28 free fermions in a decomino

· A · ·
B C D E
F G H ·
· I J ·

A to J are unit squares. Spinless fermions fill the lowest 28 levels λₙ of the continuum −∇² in their union, which has hard walls. Bound each level and the total energy. How sharp is Yang's inequality?

Bounds are rounded outwards (lower ones down, upper ones up). Gaps and percentages come from the printed bounds.

With area 10, the Li–Yau bound on the sum is 2π×28²/10 ≥ 492.6. Cutting the region into rectangles, and freeing each side that isn't entirely wall, lowers every level. A rectangle's levels are π² times the sum of (half-waves/length)² along x and y:

piece | size | hard on | levels/π²
A | 1×1 | left, right, top | 1 + (1/2)² = 5/4; 1 + (3/2)² = 13/4; too high: 2² + (1/2)² = 17/4
BF | 1×2 | left, bottom, top | (1/2)² + (1/2)² = 1/2; (1/2)² + 1 = 5/4; (1/2)² + (3/2)² = 5/2; (3/2)² + (1/2)² = 5/2; (3/2)² + 1 = 13/4; too high: (1/2)² + 2² = 17/4
CDGHIJ | 2×3 | bottom | 0 + (1/6)² = 1/36; 0 + (1/2)² = 1/4; (1/2)² + (1/6)² = 5/18; (1/2)² + (1/2)² = 1/2; 0 + (5/6)² = 25/36; (1/2)² + (5/6)² = 17/18; 1 + (1/6)² = 37/36; 1 + (1/2)² = 5/4; 0 + (7/6)² = 49/36; (1/2)² + (7/6)² = 29/18; 1 + (5/6)² = 61/36; 0 + (3/2)² = 9/4; (3/2)² + (1/6)² = 41/18; 1 + (7/6)² = 85/36; (1/2)² + (3/2)² = 5/2; (3/2)² + (1/2)² = 5/2; (3/2)² + (5/6)² = 53/18; 1 + (3/2)² = 13/4; 0 + (11/6)² = 121/36; too high: (1/2)² + (11/6)² = 65/18
E | 1×1 | right, bottom, top | (1/2)² + 1 = 5/4; (3/2)² + 1 = 13/4; too high: (1/2)² + 2² = 17/4

Hard partitions raise every level:

piece | size | levels/π²
A, E | 1×1 | 1 + 1 = 2; 1 + 2² = 5; 2² + 1 = 5; too high: 2² + 2² = 8
BF | 1×2 | 1 + (1/2)² = 5/4; 1 + 1 = 2; 1 + (3/2)² = 13/4; 2² + (1/2)² = 17/4; 1 + 2² = 5; 2² + 1 = 5; too high: 2² + (3/2)² = 25/4
CDGHIJ | 2×3 | (1/2)² + (1/3)² = 13/36; (1/2)² + (2/3)² = 25/36; 1 + (1/3)² = 10/9; (1/2)² + 1 = 5/4; 1 + (2/3)² = 13/9; 1 + 1 = 2; (1/2)² + (4/3)² = 73/36; (3/2)² + (1/3)² = 85/36; (3/2)² + (2/3)² = 97/36; 1 + (4/3)² = 25/9; (1/2)² + (5/3)² = 109/36; (3/2)² + 1 = 13/4; 1 + (5/3)² = 34/9; (3/2)² + (4/3)² = 145/36; 2² + (1/3)² = 37/9; (1/2)² + 2² = 17/4; 2² + (2/3)² = 40/9; 1 + 2² = 5; 2² + 1 = 5; too high: (3/2)² + (5/3)² = 181/36

Crouzeix–Raviart levels μₙ on triangles of diameter at most h give 1/λₙ ≤ 1/μₙ + (0.1893h)² (Liu). This proves λ₃₁ ≥ 48.4, which lets the Lehmann–Goerisch method turn 30 piecewise polynomial Ritz functions into lower bounds. Level by level, there are four lower bounds and two upper ones:

n | ≥ cut | ≥ enclosing 4×4 box | ≥ Liu | ≥ Lehmann | ≤ Ritz | ≤ partitioned
1 | 0.27 | 1.23 | 2.53 | 2.5474 | 2.5475 | 3.57
2 | 2.46 | 3.08 | 5.35 | 5.3743 | 5.3744 | 6.86
3 | 2.74 | 3.08 | 6.57 | 6.6179 | 6.6180 | 10.97
4 | 4.93 | 4.93 | 9.54 | 9.6286 | 9.6287 | 12.34
5 | 4.93 | 6.16 | 10.49 | 10.5618 | 10.5620 | 12.34
6 | 6.85 | 6.16 | 11.61 | 11.6945 | 11.6946 | 14.26
7 | 9.32 | 8.01 | 14.43 | 14.5483 | 14.5484 | 19.74
8 | 10.14 | 8.01 | 14.73 | 14.8393 | 14.8394 | 19.74
9 | 12.33 | 10.48 | 15.15 | 15.2447 | 15.2448 | 19.74
10 | 12.33 | 10.48 | 19.20 | 19.3993 | 19.3994 | 19.74
11 | 12.33 | 11.10 | 19.39 | 19.5763 | 19.5764 | 20.02
12 | 12.33 | 12.33 | 19.60 | 19.7392 | 19.7393 | 23.31
13 | 13.43 | 12.33 | 22.89 | 23.1599 | 23.1600 | 26.60
14 | 15.90 | 15.42 | 23.79 | 24.0659 | 24.0661 | 27.42
15 | 16.72 | 15.42 | 26.56 | 26.8702 | 26.8704 | 29.89
16 | 22.20 | 16.03 | 27.19 | 27.5632 | 27.5634 | 32.08
17 | 22.48 | 16.03 | 27.85 | 28.1995 | 28.1998 | 32.08
18 | 23.30 | 17.88 | 29.08 | 29.4560 | 29.4565 | 37.29
19 | 24.67 | 17.88 | 31.92 | 32.3758 | 32.3764 | 39.76
20 | 24.67 | 19.73 | 32.60 | 33.0682 | 33.0689 | 40.58
21 | 24.67 | 20.97 | 35.08 | 35.6247 | 35.6266 | 41.95
22 | 24.67 | 20.97 | 36.66 | 37.2623 | 37.2640 | 41.95
23 | 29.06 | 22.82 | 37.00 | 37.6577 | 37.6595 | 43.87
24 | 32.07 | 22.82 | 39.82 | 40.6742 | 40.6781 | 49.35
25 | 32.07 | 24.67 | 41.06 | 41.8506 | 41.8552 | 49.35
26 | 32.07 | 24.67 | 41.62 | 42.3977 | 42.4035 | 49.35
27 | 32.07 | 25.29 | 42.28 | 43.1066 | 43.1149 | 49.35
28 | 33.17 | 25.29 | 43.91 | 44.7142 | 44.7279 | 49.35

Below, bracketing sums the cut and partitioned columns, and the finer Liu row and the last row sum theirs. The other rows are separate runs. Rows with a polynomial degree use Lehmann–Goerisch and Ritz, on meshes that are plain or graded towards the re-entrant corners. Liu's totals are compared with the last upper bound.

method | size | total ≥ | total ≤ | gap/upper | time
bracketing | 4 and 4 pieces | 494 | 823 | 40% | –
Liu, h = 0.35 | 448 edges | 573.9 | – | 18% | 90 ms
Liu, h = 0.088 | 7552 edges | 687.9 | – | 1.4% | 1.6 s
degree 2 | 129 functions | no bound, as Ritz value 30 is 53.26 | 749.3 | – | 10 ms
degree 3 | 313 functions | 652 | 703 | 7.3% | 60 ms
degree 3, graded | 721 functions | 673 | 702 | 4.1% | 0.1 s
degree 5, graded | 3241 functions | 697.818 | 697.865 | 0.0067% | 0.5 s

In the plane, Yang's second inequality limits each level to three times the mean of those before it. For n = 2 to 28, the Ritz values make that at most 7.65, 11.9, 14.6, 18.2, 20.9, 23.3, 26.2, 28.5, 30.4, 33.2, 35.5, 37.5, 40.0, 42.3, 44.8, 47.2, 49.4, 51.6, 54.0, 56.2, 58.6, 61.1, 63.3, 65.8, 68.2, 70.4, 72.6. It comes closest at n = 2, where Lehmann's bound is 70% of the limit.